Random isotopes in a harmonic body-centred cubic lattice: the zero-point energy

Atoms of mass 1 on the infinite body-centred cubic lattice have one displacement x each. A site has 8 neighbours. A bond costs ½K(x_i − x_j)², with K = 1. Independently, with probability 1/2, each atom has its mass multiplied by 9.
Bound the quantum ground-state energy per atom, e, with ħ = 1.

Bounds and ranges, including those in percent, are rounded outwards (lower ends down, upper ends up). Gaps and other percentages come from the printed bounds.

Let ξ = 1 or 1/9 be the factor on an atom's inverse mass, so that ξ_k = ⟨ξᵏ⟩ = 5/9, 41/81, 365/729, 3281/6561, 29525/59049. With D the force-constant matrix in mass-weighted coordinates, e = ½ tr √D per atom. This is 1.38730 to 1.38735 if every ξ = 1, and 0.46243 to 0.46245 if every ξ = 1/9. It is jointly concave in the ξ's and, as a trace norm, jointly convex in their square roots. By Jensen's inequality, the uniform crystal with ξ = 5/9 gives e ≤ 1.0341, and that with ξ = 4/9 = ⟨√ξ⟩² gives e ≥ 0.9248. The latter is also the energy of two pure domains, up to rounding.

At most μ₀ = 1 mode per atom can have ω > 0. The moments μ_k = tr Dᵏ per atom are sums over closed walks on the atoms. Staying has the weight 8/m, and stepping along a bond −K/m. Using one atom j times brings a factor ξ_j:
μ₁ = 8ξ₁ = 40/9
μ₂ = 64ξ₂ + 8ξ₁² = 2824/81
μ₃ = 512ξ₃ + 192ξ₁ξ₂ = 226240/729
μ₄ = 4096ξ₄ + 2048ξ₁ξ₃ + 1032ξ₂² + 112ξ₁²ξ₂ + 96ξ₁⁴ = 6362056/2187
μ₅ = 32768ξ₅ + 20480ξ₁ξ₄ + 20800ξ₂ξ₃ + 2240ξ₁²ξ₃ + 2240ξ₁ξ₂² + 3840ξ₁³ξ₂ ≈ 28343.73

Now 2e sums ω over the modes, and μ_k sums ω²ᵏ. By Hölder's inequality, e ≤ ½√(μ₀μ₁) ≤ 1.0541 and e ≥ ½√(μ₁³/μ₂) ≥ 0.7934. Polynomials that are nonnegative for ω ≥ 0 and have no odd power beyond ω, summed over the modes, do better:
(ω − 1)²(ω − 3)²(ω² + 8ω + 19) = ω⁶ − 23ω⁴ + 235ω² − 384ω + 171 ≥ 0, so 768e ≤ 171μ₀ + 235μ₁ − 23μ₂ + μ₃, or e ≤ 0.9426.
ω(ω − 2)²(ω − 3)²(31ω³ + 310ω² + 1111ω + 1500) = 31ω⁸ − 842ω⁶ + 8623ω⁴ − 50004ω² + 54000ω ≥ 0, so 108000e ≥ 50004μ₁ − 8623μ₂ + 842μ₃ − 31μ₄, or e ≥ 0.8586.

Such polynomials with n double roots need the moments up to μ_2n, and the best roots are Gauss nodes. The moments are exact, from an expansion in the fluctuations of ξ with the listed number of terms.
n | μ_2n/μ_(2n−1) | terms | e ≥ | e ≤ | gap/upper bound | seconds from n − 1 to n
2 | 9.37 | 468 | 0.861 | 0.942 | 8.6% | 0.003
3 | 10.1 | 5020 | 0.9088 | 0.9304 | 2.3% | 0.01
4 | 10.6 | 50352 | 0.9218 | 0.9290 | 0.78% | 0.1
5 | 11.1 | 485240 | 0.9241 | 0.9284 | 0.46% | 2
The moments haven't caught up with the lower bound from uniform crystals, and 0.9248 ≤ e ≤ 0.9284.

The random mixture lies at most 0.39% above two pure domains. At other probabilities, with n = 4 or the domains for the lower bound:
probability | μ₁ | μ₂ | e ≥ | e ≤ | excess over domains
0.1 | 328/45 | 64.32 | 1.29481 (domains) | 1.29677 | at most 0.16%
0.25 | 56/9 | 1432/27 | 1.1560 (domains) | 1.1593 | at most 0.28%
0.75 | 8/3 | 472/27 | 0.6936 (domains) | 0.6973 | at most 0.53%
0.9 | 1.6 | 1672/225 | 0.55491 (domains) | 0.55685 | at most 0.35%